Umbrella motion of thioformamide

Let x measure the pyramidal distortion at N in thioformamide (SMILES NC=S), as mass-weighted distance from planarity along a relaxed path, in units of 0.63 √u Å. In cm⁻¹, on the whole line,

H = −42.5 d²/dx² + V, V = 606x² + 410x⁴.

V was fitted to MP2/def2-TZVPP energies for |x| ≤ 1.3 (rms error 6 cm⁻¹); the rounded numbers define H. Bound the lowest even and odd levels, E₀ and E₁, and their difference δ. All claims are about this model, not about experiment.

Bounds, including derived ones and any figure marked "at most", are rounded outwards (lower ones down, upper ones up). Widths, ratios and the percentage come from the printed numbers.

V has a single minimum, at x = 0, with harmonic quantum 321.0. A tangent to V as a function of x² is an oscillator that lies under it:

V ≈ −4.1 + 688x² + 410(x² − 0.1)².

Dropping the last term gives E₀ ≥ 166.8, from −4.10 + √(42.5·688). That falls short of the best upper bound below by 6.2% of the zero-point energy, 177.8. The tangent at x² = 0.3 gives E₁ ≥ 533.9, from −36.90 + 3√(42.5·852).

Bazley and Fox keep part of what was dropped: R² ≥ RPR for any projector P. For that take

V = −2361.6 + 2574x² + 410(x² − 2.4)².

Its oscillator has states |n⟩ at −2361.6 + 330.749(2n + 1), and R = x² − 2.4 has ⟨n|R|n⟩ = 0.06425(2n + 1) − 2.4 and ⟨n + 2|R|n⟩ = 0.06425√((n + 1)(n + 2)). The rest of V is 410R². With P on the first N states of a given parity, only finitely many levels move. For N = 1, R|0⟩ = −2.336|0⟩ + 0.09086|2⟩, so the even block is

[206.00, −87.01; −87.01, −704.47],

with lowest eigenvalue at least −712.8; the first unmoved even level is 615.1. The smaller of the two bounds E₀, and is still below the tangent bound. Upper ends in the table are Ritz values in the same N + 1 states.

N | E₀ | E₁ | δ | width/final δ | time
1 | [−713, 180] | [−66, 566] | [−246, 1279] | 4.0 | 8 ms
2 | [177.28, 177.85] | [560.58, 560.88] | [382.73, 383.60] | 0.0023 | 20 ms
3 | [177.784, 177.809] | [560.68, 560.82] | [382.87, 383.04] | 0.00044 | 20 ms
4 | [177.8071, 177.8088] | [560.8077, 560.8126] | [382.9989, 383.0055] | 1.7×10⁻⁵ | 9 ms
5 | [177.8086801, 177.8086826] | [560.812368, 560.812395] | [383.00368, 383.00372] | 1.0×10⁻⁷ | 10 ms
6 | [177.8086806, 177.8086825] | [560.8123844, 560.8123945] | [383.00370, 383.00372] | 5.2×10⁻⁸ | 30 ms

The two brackets separate at N = 2. At N = 3 the lower bound on E₀ is off by at most 0.025 and the upper one by at most 0.00032. The last row also gives E₂ in [991.35532, 991.35559] and E₃ in [1458.5890, 1458.5903]. So the fundamental of thioformamide is 1.193 times the harmonic one, and the next spacing, in [430.54292, 430.54321], is provably larger than δ.

With the same V and other masses, and R chosen afresh for each:

change | kinetic coefficient | N | E₀ | δ | lower end/383.00370
D for H on N | 24.8 | 6 | [133.121, 133.122] | [283.49, 283.50] | 0.740
T for H on N | 18.7 | 5 | [114.542, 114.543] | [242.57, 242.58] | 0.633

Gaps and ratios use the printed bounds unless stated. Intermediate decimals and uncertified values are each rounded from full precision. The final bounds are the row N = 6, and the worked block is the row N = 1.